Slowest relaxation of a stirred mixture of 2 species

N particles react by
2A ⇌ A + B, k = 3 forward, 3 back
2A ⇌ 2B, k = 3 forward, 3 back
A + B ⇌ 2B, k = 1 forward, 1 back
at rates k·nn′/N, or k·n(n − 1)/N for like reactants. Bound the master equation's least nonzero decay rate Δ, over all compositions, as N → ∞.

All bounds are rounded outwards (lower ones down, upper ones up). The percentage width comes from the printed bounds.

Write dp/dt = −Hp/N. Detailed balance holds at A:B = 1:1, so H is similar to a sum of positive terms hᵢⱼ, one for each pair of particles. Two particles: H = [[12,−3,−6], [−6,4,−2], [−6,−1,8]] on AA,AB,BB. So a pair term has norm at most 16.899.

Upper bounds. The fractions obey a′ = −9a² + 2ab + 7b², b′ = 9a² − 2ab − 7b². Near an equilibrium, linear observables are eigenfunctions up to an error of order 1/√N, so each nonzero eigenvalue x of the linearized dynamics is at least Δ. Its matrix is minus the Jacobian. For example, by composition A:B,
1:1 has [[8,−8], [−8,8]], x(x − 16) = 0, so Δ ≤ 16.

Lower bounds. H² sums products of pair terms that coincide (≥ 0), share one particle (T) or are disjoint (R ≥ 0). If T + tR ≥ κH for n particles and some fixed t, averaging over the n-subsets of N particles gives T + tR(n − 3)/(N − 3) ≥ κH(N − 2)/(n − 2). For large N the left side is at most H², so Δ ≥ κ/(n − 2). For n = 3, κ is the least generalized eigenvalue away from the zero mode. On the class of connected states on which H acts:
AAA,AAB,ABB,BBB: H = [[36,−6,−6,0], [−18,20,−8,−18], [−18,−8,16,−6], [0,−6,−2,24]], T = [[918,−204,−150,144], [−612,410,−72,−402], [−450,−72,266,−132], [144,−134,−44,390]], κ³ − 57κ² + 1024κ − 5904 = 0, κ = 13.79
So Δ ≥ 13.7.
For n = 4, t = 1, κ is the least generalized eigenvalue away from the zero mode. On the class of connected states on which H acts:
AAAA,AAAB,AABB,ABBB,BBBB: H = [[72,−9,−6,0,0], [−36,48,−14,−18,0], [−36,−21,36,−15,−36], [0,−18,−10,36,−12], [0,0,−6,−3,48]], T + R = [[4536,−828,−408,252,216], [−3312,2544,−624,−960,720], [−2448,−936,1728,−504,−2160], [1008,−960,−336,1392,−720], [216,180,−360,−180,1944]], κ = 30.78
So Δ ≥ 15.3.

Lower bounds on Δ as n grows. Knabe's version uses only the n-particle gap ε and the pair term's norm, and the other columns are κ/(n − 2):
n | largest matrix | gap ε of H ≥ | Knabe (ε − 16.899)/(n − 2) | t = 0 | t = 1 | t = 100 | seconds
3 | 4 | 21.22 | 4.321 | 13.7 | 13.7 | 13.7 | 0.01
4 | 5 | 42.41 | 12.7555 | 14.0 | 15.39 | 15.989 | 0.02
5 | 6 | 63.15 | 15.417 | 14.1 | 15.62 | 15.9949 | 0.01
7 | 8 | 95.32 | 15.6842 | 14.1 | 15.78 | 15.9974 | 0.02
10 | 11 | 143.3 | 15.8 | 14.1 | 15.86 | 15.9985 | 0.02
15 | 16 | 223.4 | 15.8 | 14.1 | 15.921 | 15.9991 | 0.02
25 | 26 | 383.4 | 15.9 | 14.1 | 15.955 | 15.9995 | 0.02

So 15.9995 ≤ Δ ≤ 16, a width of 0.0031% of the upper bound. A worst state (uncertified) at n = 25, t = 100 has mean composition 50:50%, against 50:50% for the best equilibrium above.